Bound states of a network with six attractive vertices and three leads

The wires are AB, AC, BD, BE, CF, EG, EH, GI, HK, IJ, IL, KM, KN, LM of length 1. Half-infinite leads start at A, F and N. A continuous ψ has the energy ∫ψ′² + Σαψ(vertex)², with α = −1 at F, J and N; α = −1/2 at A, C and H; α = 0 at B, D, E and K; α = 1 at G, I and M; α = 3 at L. Count the levels λ = −κ² below the continuum, and bound them.

Bounds on λ and κ are rounded outwards (lower ones down, upper ones up), and for the supersolution κ coth κℓ is rounded down and κ/sinh κℓ up. Percentages and factors come from the printed bounds, and are rounded up.

For given vertex values, named after the vertices, the least energy is approached with ψ linear on the wires and nearly constant on the leads:

3A²/2 + 3B² + 3C²/2 + D² + 3E² + 3G² + 3H²/2 + 4I² + 3K² + 5L² + 3M² − 2AB − 2AC − 2BD − 2BE − 2CF − 2EG − 2EH − 2GI − 2HK − 2IJ − 2IL − 2KM − 2KN − 2LM
= (D − B)² + (3/2)(A − 2B/3 − 2C/3)² + (4/3)(B − C/2 − 3E/4)² + (1/2)(C − E − 2F)² − 2(F + E/2)² + (9/4)(E − 4G/9 − 4H/9)² + (23/9)(G − 4H/23 − 9I/23)² + (45/46)(H − 8I/45 − 46K/45)² + 5(L − I/5 − M/5)² + (14/5)(M − I/14 − 5K/14)² + (2119/630)(I − 630J/2119 − 157K/2119)² − (630/2119)(J + 157K/630)² + (1021/630)(K − 630N/1021)² − (630/1021)N².

With three negative squares, there are exactly three negative levels.

Cutting every wire at its midpoint lowers all levels, and forcing ψ = 0 at a vertex's neighbours raises the lowest. Either way, each attractive vertex is left at the centre of a star, whose κ solves one equation.

vertex | cut star | pinned star
A | κ[1 + 2 tanh(κ/2)] = 1/2, κ ≤ 0.367 | unbound: Σ1/ℓ = 2 ≥ 1/2
C, H | κ[2 tanh(κ/2)] = 1/2, κ ≤ 0.723 | unbound: Σ1/ℓ = 2 ≥ 1/2
F, N | κ[1 + tanh(κ/2)] = 1, κ ≤ 0.739 | unbound: Σ1/ℓ = 1 ≥ 1
J | κ[tanh(κ/2)] = 1, κ ≤ 1.544 | unbound: Σ1/ℓ = 1 ≥ 1

So λ₁ ≥ −2.39. No pinned star binds, though the network does.

For given vertex values, the least energy plus κ²∫ψ² is a quadratic form. Its matrix Q has the diagonal α + κ×(leads) + Σκ coth κℓ and the off-diagonals −κ/sinh κℓ. At κ = 0.79, (κ coth κℓ, κ/sinh κℓ) is (1.199, 0.904) for ℓ = 1. Rounded down and applied to (2, 3, 2, 3, 4, 2, 8, 3, 25, 114, 2, 5, 2, 2), Q gives

A: 2.688×2 − 0.904×(3 + 2) = 0.856
B: 3.597×3 − 0.904×(2 + 3 + 4) = 2.655
C: 1.898×2 − 0.904×(2 + 2) = 0.18
D: 1.199×3 − 0.904×3 = 0.885
E: 3.597×4 − 0.904×(3 + 8 + 3) = 1.732
F: 0.989×2 − 0.904×2 = 0.17
G: 3.398×8 − 0.904×(4 + 25) = 0.968
H: 1.898×3 − 0.904×(4 + 2) = 0.27
I: 4.597×25 − 0.904×(8 + 114 + 5) = 0.117
J: 0.199×114 − 0.904×25 = 0.086
K: 3.597×2 − 0.904×(3 + 2 + 2) = 0.866
L: 5.398×5 − 0.904×(25 + 2) = 2.582
M: 3.398×2 − 0.904×(2 + 5) = 0.468
N: 0.989×2 − 0.904×2 = 0.17

Such a positive vector with no negative row (a supersolution) makes Q positive semidefinite, so λ₁ ≥ −0.6241. In general Q has one negative pivot for each level below −κ². Take the pivots from A to N.

At κ = 0.784 they are 2.68, 3.29, 1.56, 0.943, 3.27, 0.453, 3.14, 1.62, 4.33, 0.0079, 3.08, 0.675, 1.75, 0.638, and at 0.783 the negative one is M's −0.54, so −0.6147 ≤ λ₁ ≤ −0.6130.
At κ = 0.592 they are 2.32, 2.96, 1.29, 0.801, 2.91, 0.0027, 2.32, 0.471, 3.67, −0.128, 1.58, 5.43, 2.53, 0.023, and at 0.591 the negative ones are G's −3.6 and J's −0.099, so −0.3505 ≤ λ₂ ≤ −0.3492.
At κ = 0.406 they are 2.01, 2.69, 1.06, 0.675, 2.57, −0.495, 2.76, 1.21, 3.81, −0.194, 2.38, 5.18, 2.53, 0.00085, and at 0.405 the negative ones are F's −0.50, J's −0.19 and N's −0.00093, so −0.16484 ≤ λ₃ ≤ −0.16402.

Against those upper bounds, κ² of the deepest cut stars overstates the binding energies by at most a factor of 3.9, 57% and a factor of 3.4, and the supersolution, with κ set just above the numerical ground state's, overstates the first by at most 1.9%.